Partition function of an Ising spin glass on a sawtooth ring of 6 triangles

Spins σ = ±1 on sites a to l have H = −ΣJσσ′ over 18 bonds.
J = 1: bc, de, gh, jk, kl
J = −1: ab, ac, ak, al, cd, ce, ef, eg, fg, gi, hi, ij, ik
Bound ln Z at kT = 2.

Bounds are rounded outwards (lower ones down, upper ones up), and the gaps between them come from the printed numbers.

As a trial state, keep only the tree ac, ak, bc, cd, ce, ef, gi, hi, ij, ik, kl. Correlations multiply along it, with t = tanh(1/2) = 0.4621, so the other bonds' J⟨σσ⟩ are: ab via c, t²; al via k, t²; de via c, t²; eg via caki, t⁵; fg via ecaki, −t⁶; gh via i, t²; jk via i, t². Gibbs–Bogoliubov adds (5t² + t⁵ − t⁶)/T to 12 ln 2 + 11 ln cosh(1/2), so ln Z ≥ 10.178. Retuning the tree's correlations gives 10.511, with ik moving most, to −0.74.

If a random tree contains each bond with probability ρ, then H is the mean of tree models with couplings J/ρ, and convexity bounds ln Z from above. With the two trees
ab, ac, ak, al, cd, ce, ef, eg, gi, hi, ij
ab, al, bc, cd, de, fg, gh, hi, ik, jk, kl
equally likely, ln Z ≤ 12 ln 2 + 4 ln cosh(1/2) + 7 ln cosh(1) ≤ 11.835. Over all 2,916 spanning trees, ρ is the effective resistance: 5/9 on ac, ak, ce, eg, gi, ik; 23/36 on ab, al, bc, cd, de, ef, fg, gh, hi, ij, jk, kl. That gives 11.659.

Any n sites can hold Σρ ≤ n − 1, and within that limit the best ρ evens out |J|/ρ. The densest part is the whole graph, with Σ|J| = 18 for eleven tree bonds. So ln Z ≤ 12 ln 2 + 11 ln cosh(9/11) ≤ 11.650, whatever the signs.

Splitting Z by the relative signs of some spins merges them into one, which feels the sum of their fields. Each line bounds one branch's ln Z with its own best ρ, after any constant ΣJσσ′/T among the merged spins.
e = f: field −c + d − 2g; −1/2 + 11 ln 2 + ln cosh(1) + 9 ln cosh(5/6) ≤ 10.3772
e = −f: field −c + d; 1/2 + 11 ln 2 + 10 ln cosh(3/4) ≤ 10.7073
e = f = d: field −2c − 2g; 10 ln 2 + 2 ln cosh(1) + 7 ln cosh(6/7) ≤ 10.1062
e = f = −d: field −2g; −1 + 10 ln 2 + ln cosh(1) + 8 ln cosh(3/4) ≤ 8.4314
e = −f = d: field −2c; 1 + 10 ln 2 + ln cosh(1) + 8 ln cosh(3/4) ≤ 10.4314
e = −f = −d: field 0; 10 ln 2 + 8 ln cosh(3/4) ≤ 8.9977
e = f = d = c: field −a + b − 2g; −1 + 9 ln 2 + ln cosh(1) + 7 ln cosh(6/7) ≤ 7.9793
e = f = d = −c: field a − b − 2g; 1 + 9 ln 2 + ln cosh(1) + 7 ln cosh(6/7) ≤ 9.9793
e = f = −d = c: field −a + b − 2g; −1 + 9 ln 2 + ln cosh(1) + 7 ln cosh(6/7) ≤ 7.9793
e = f = −d = −c: field a − b − 2g; −1 + 9 ln 2 + ln cosh(1) + 7 ln cosh(6/7) ≤ 7.9793
e = −f = d = c: field −a + b; 9 ln 2 + 8 ln cosh(3/4) ≤ 8.3045
e = −f = d = −c: field a − b; 2 + 9 ln 2 + 8 ln cosh(3/4) ≤ 10.3045
e = −f = −d = c: field −a + b; 9 ln 2 + 8 ln cosh(3/4) ≤ 8.3045
e = −f = −d = −c: field a − b; 9 ln 2 + 8 ln cosh(3/4) ≤ 8.3045
The table sums Z over these branches and those of further splits, giving each its own retuned tree for the lower bound. The spins are picked greedily for the upper bound, in an untimed search. Gaps are relative to ln Z − 12 ln 2, which by enumeration is 2.552.
spins merged | ln Z ≥ | ln Z ≤ | gap | time
ef | 10.575 | 11.249 | 26% | 0.09 s
efd | 10.635 | 11.172 | 21% | 0.2 s
efdc | 10.640 | 11.189 | 22% | 0.3 s
efdcb | 10.697 | 11.113 | 16% | 0.5 s
efdcba | 10.706 | 11.131 | 17% | 0.9 s
efdcbai | 10.780 | 11.044 | 10% | 1 s
efdcbaik | 10.829 | 10.938 | 4.3% | 2 s

Of six rings of 3 bonds, efg is frustrated. Enumeration gives the levels −16 (×4), −12 (×40), −8 (×300), −4 (×880), … and ln Z = 10.870. Bethe's choice ρ = 1 gives 10.480, which the bounds already show to be too low. At other temperatures, without branching, ln Z is bounded as follows.
T | tree ≥ | exact | reweighted ≤
8 | 8.41 | 8.47 | 8.55
4 | 8.75 | 8.93 | 9.22
1 | 17.49 | 17.58 | 19.11
1/2 | 33.38 | 33.39 | 36.71